Lower bounds from spin-reflection positivity for a 3×3 torus in the attractive Hubbard model

The nine sites have one orbital each, and the 18 bonds are 1–2–3, 4–5–6, 7–8–9, 1–3, 1–4, 1–7, 2–5, 2–8, 3–6, 3–9, 4–6, 4–7, 5–8, 6–9 and 7–9. The Hamiltonian is H = −t Σ hᵢⱼ + U Σ nᵢ↑nᵢ↓, where hᵢⱼ = Σσ (c†ᵢσ cⱼσ + h.c.) hops along a bond. Here t = 1 and U = −1, so energies are in units of t.

E(N) is the lowest energy of this finite lattice model with N electrons. We certify E(4) and its even neighbours.

Bounds are rounded outwards (lower ones down, upper ones up), unless marked ≈. Differences and percentages come from the printed numbers, and errors marked < are rounded up.

Every multiplet of 4 electrons has a state with two of each spin. Its amplitudes form a 36×36 matrix W, indexed by the up and down occupations a and b. H acts as L(W) = TW + WT + D∘W, where T is the one-body operator for two spinless fermions, ∘ multiplies entries and D(a, b) = −a·b. So D is minus a Gram matrix.

Replacing a Hermitian W by |W| can't raise that term and changes no other, so some lowest state has W₀ ⪰ 0 (Lieb). If W ≻ 0 and L(W) ⪰ eW, then E(4) tr(W₀W) = tr(W₀L(W)) ≥ e tr(W₀W). This matrix form of Barta's bound needs only 36×36 factorizations for 1,296 amplitudes. The one-electron levels are −4, −1 (four times) and 2 (four times). W = 1 has L(W) = 2T − 2, so the lowest two give e ≈ 2×(−5.000) − 2 = −12.000. The best determinant found gives −10.60985 and a converged Lanczos vector −10.84073. Errors below are measured from the latter, as shares of the correlation energy between the two, 0.23088.

The matrix exp(−βT) is a number-projected BCS state, and multiplying its entries by exp(−gD), a Gutzwiller factor, keeps it positive. With tr W² = 1 and δ = 10⁻⁷ added to the diagonal, the largest e and the Rayleigh quotient bracket E(4) (a dash is below −100):

β | g = 0 | g = 0.05 | g = 0.1 | g = 0.2 | g = 0.3
0.3 | [−11.17, −8.9] | [−11.19, −8.7] | [−11.22, −8.5] | [−11.26, −8.1] | [−11.30, −7.7]
0.5 | [−11.00, −10.40] | [−11.01, −10.31] | [−11.02, −10.20] | [−11.07, −9.94] | [−11.11, −9.6]
0.7 | [−15.0, −10.756] | [−10.97, −10.72] | [−10.933, −10.67] | [−10.97, −10.53] | [−11.03, −10.33]
1.5 | [–, −10.793] | [−28, −10.822] | [−12.9, −10.8375] | [−10.879, −10.819] | [−10.97, −10.73]
3 | [–, −10.777] | [−33, −10.812] | [−16.1, −10.8326] | [−10.907, −10.825] | [−10.96, −10.754]
10 | [–, −10.777] | [−33, −10.812] | [−16.1, −10.8325] | [−10.922, −10.825] | [−10.96, −10.754]

The best lower bound here, at β = 1.5 and g = 0.2, errs by 17%, and the best upper bound, at β = 1.5 and g = 0.1, by 1.4%. The latter state's own lower bound is worse than that of W = 1. Lanczos vectors grown from W = 1 needn't be positive, so δ is tuned for their lower bounds.

steps | least eigenvalue of W | δ | E(4) ≥ | error | E(4) ≤ | error
4 | 8×10⁻⁴ | 0.03 | −10.917 | 33% | −10.8357 | 2.2%
8 | 7×10⁻⁴ | 3×10⁻⁵ | −10.84082 | 0.039% | −10.84073 | <0.005%

After 14 Lanczos steps, W's eigenvalues begin 0.498, 0.498, 0.498, 0.498 and 0.038. With δ = 10⁻⁷ it proves −10.84074 ≤ E(4) ≤ −10.84073, in <0.01 s. Other sectors go the same way.

N | size of W | free electrons | E(N) ≥ | E(N) ≤ | E(N) − E(N − 2)
2 | 9 | −8.000 | −8.1248 | −8.1247 | –
4 | 36 | −10.000 | −10.8408 | −10.8407 | [−2.7161, −2.7159]
6 | 84 | −12.000 | −13.5367 | −13.5366 | [−2.6960, −2.6958]
8 | 126 | −14.000 | −16.2132 | −16.2131 | [−2.6766, −2.6764]

So at N = 4 the next pair costs 0.0199 to 0.0203 more than the last, against 0.000 for free electrons.